The best order of 7 unequal ions in a linear harmonic trap

7 classical particles move on the x axis: 3 of kind A (charge q = 2, trap energy x²), 1 of kind B (charge q = 3, trap energy 0.5x²), 1 of kind C (charge q = 3, trap energy x²) and 2 of kind D (charge q = 3, trap energy 2x²). A pair at distance r adds qq′/r. Find the order in the ground state, and enclose its energy E₀.

Bounds, including the cost of other orders, are rounded outwards (lower ones down, upper ones up), and the closest rival's energy down and its slack up. Percentages come from the printed bounds.

Clusters first. Write each trap energy as kx²/2. The k total 17, so Lagrange's identity bounds the trap energy below by Σ_pairs kk′r²/34, and each pair can be minimized alone.
pair | number | energy | best r | minimum
AA | 3 | (2/17)r² + 4/r | 2.571 | 2.3335
AB | 3 | (1/17)r² + 6/r | 3.708 | 2.4269
AC | 3 | (2/17)r² + 6/r | 2.943 | 3.0577
AD | 6 | (4/17)r² + 6/r | 2.336 | 3.8525
BC | 1 | (1/17)r² + 9/r | 4.245 | 3.1801
BD | 2 | (2/17)r² + 9/r | 3.369 | 4.0067
CD | 2 | (4/17)r² + 9/r | 2.674 | 5.0482
DD | 1 | (8/17)r² + 9/r | 2.123 | 6.3603
So E₀ ≥ 74.21. The sum of a triple's three such pair energies has the minimum (certified as below) AAA 7.810 (×1), AAB 7.656 (×3), AAC 9.264 (×3), ADA 10.758 (×6), BAC 9.079 (×3), ADB 10.657 (×6), ADC 12.666 (×6), ADD 15.328 (×3), BDC 12.542 (×2), BDD 15.071 (×1), CDD 17.728 (×1). Each pair lies in 5 triples, and dividing the total by 5 gives E₀ ≥ 78.83. The 35 clusters of 4, divided by 10, give 83.19. The 21 clusters of 5, divided by 10, give 86.77.

In a fixed order each pair energy is convex in x′ − x, so it lies above its tangent at trial positions, a constant force qq′/r². The particles then decouple. With G the net force on one from the others, minimizing kx²/2 − Gx gives E ≥ E_trial − Σ (kx − G)²/(2k) for that whole order. Take BAADDAC at −4.11, −2.36, −1.38, −0.36, 0.75, 1.84, 3.17. For each later particle, a row gives the distance, the pair energy and the force on that particle.
B₁ | 1.75, 3.42857, 1.95918 | 2.73, 2.1978, 0.80506 | 3.75, 2.4, 0.64 | 4.86, 1.85185, 0.38104 | 5.95, 1.0084, 0.16948 | 7.28, 1.23626, 0.16982
A₂ | 0.98, 4.08163, 4.16493 | 2, 3, 1.5 | 3.11, 1.92926, 0.62034 | 4.2, 0.95238, 0.22676 | 5.53, 1.08499, 0.1962
A₃ | 1.02, 5.88235, 5.76701 | 2.13, 2.8169, 1.32249 | 3.22, 1.24224, 0.38579 | 4.55, 1.31868, 0.28982
D₄ | 1.11, 8.10811, 7.3046 | 2.2, 2.72727, 1.23967 | 3.53, 2.54958, 0.72226
D₅ | 1.09, 5.50459, 5.05008 | 2.42, 3.71901, 1.53678
A₆ | 1.33, 4.51128, 3.39194
particle | G | kx | slack
B₁ | −4.12458 | −4.11 | 0.00011
A₂ | −4.74905 | −4.72 | 0.00021
A₃ | −2.79512 | −2.76 | 0.00031
D₄ | −1.35952 | −1.44 | 0.00081
D₅ | 3.04161 | 3 | 0.00022
A₆ | 3.67984 | 3.68 | 6.4×10⁻⁹
C₇ | 6.30682 | 6.34 | 0.00028
The rows' pair energies sum to 12.12288 + 11.04826 + 11.26017 + 13.38496 + 9.2236 + 4.51128, and the trap adds 30.73875. The minimum for BAADDAC is therefore in [92.2879, 92.2900].

trial for BAADDAC | lower | upper | gap/E₀
equal spacing 1.2 from −4, matched to the equilibrium | 81 | 94 | 14%
equilibrium rounded to 0.1 | 90.8 | 92.5 | 1.8%
equilibrium rounded to 0.01 | 92.2879 | 92.2900 | 0.0023%
equilibrium rounded to 0.001 | 92.289564 | 92.289588 | 2.6×10⁻⁵%
Measured from the final upper bound, the cluster bounds leave 20%, 15%, 9.9% and 6.0%.

The closest rival, BADDAAC, taken at −4.02, −2.23, −1.06, 0.05, 1.04, 1.96, 3.26, has the unbalanced forces 0.005, −0.006, −0.155, 0.162, 0.067, −0.046, −0.028, so it can't go below its energy less its slack, 92.622 − 0.009 = 92.613. Certifying all 210 orders (up to reflection) at their equilibria, in interval arithmetic, took 0.4 s. The table has the lowest 14 and the highest two.
rank | order | spacings | E, at least
1 | BAADDAC | 1.75, 0.98, 1.02, 1.11, 1.09, 1.33 | 92.289585
2 | BADDAAC | 1.79, 1.17, 1.12, 0.99, 0.92, 1.30 | 92.621
3 | BADADAC | 1.78, 1.16, 0.97, 0.96, 1.08, 1.32 | 93.032
4 | BAAADDC | 1.74, 0.96, 0.86, 0.96, 1.14, 1.56 | 93.49
5 | BAADADC | 1.75, 0.98, 1.01, 0.96, 0.98, 1.54 | 93.51
6 | AADDACB | 1.07, 1.07, 1.11, 1.03, 1.18, 1.87 | 93.88
7 | AAADDCB | 1.04, 0.90, 0.99, 1.12, 1.38, 1.90 | 94.13
8 | BDADAAC | 2.05, 1.01, 0.97, 0.98, 0.91, 1.29 | 94.28
9 | BADAADC | 1.77, 1.15, 0.95, 0.82, 0.97, 1.53 | 94.31
10 | ACDDAAB | 1.17, 1.26, 1.11, 1.02, 0.98, 1.75 | 94.41
11 | BDDAAAC | 2.07, 1.17, 0.95, 0.84, 0.90, 1.28 | 94.57
12 | AADADCB | 1.06, 1.06, 0.95, 0.97, 1.36, 1.89 | 94.59
13 | ACADDAB | 1.15, 1.07, 0.99, 1.12, 1.17, 1.79 | 94.75
14 | BDAADAC | 2.04, 0.99, 0.83, 0.94, 1.07, 1.31 | 94.76
209 | DAACBAD | 0.97, 0.80, 0.89, 1.04, 0.88, 0.95 | 115.82
210 | DAABCAD | 0.96, 0.79, 0.88, 1.02, 0.90, 0.96 | 116.28
The first equilibrium's energy is at most 92.289586. So 92.289585 ≤ E₀ ≤ 92.289586, and the ground state is BAADDAC. Any inequivalent order costs at least 0.33 more, about 0.36% of E₀.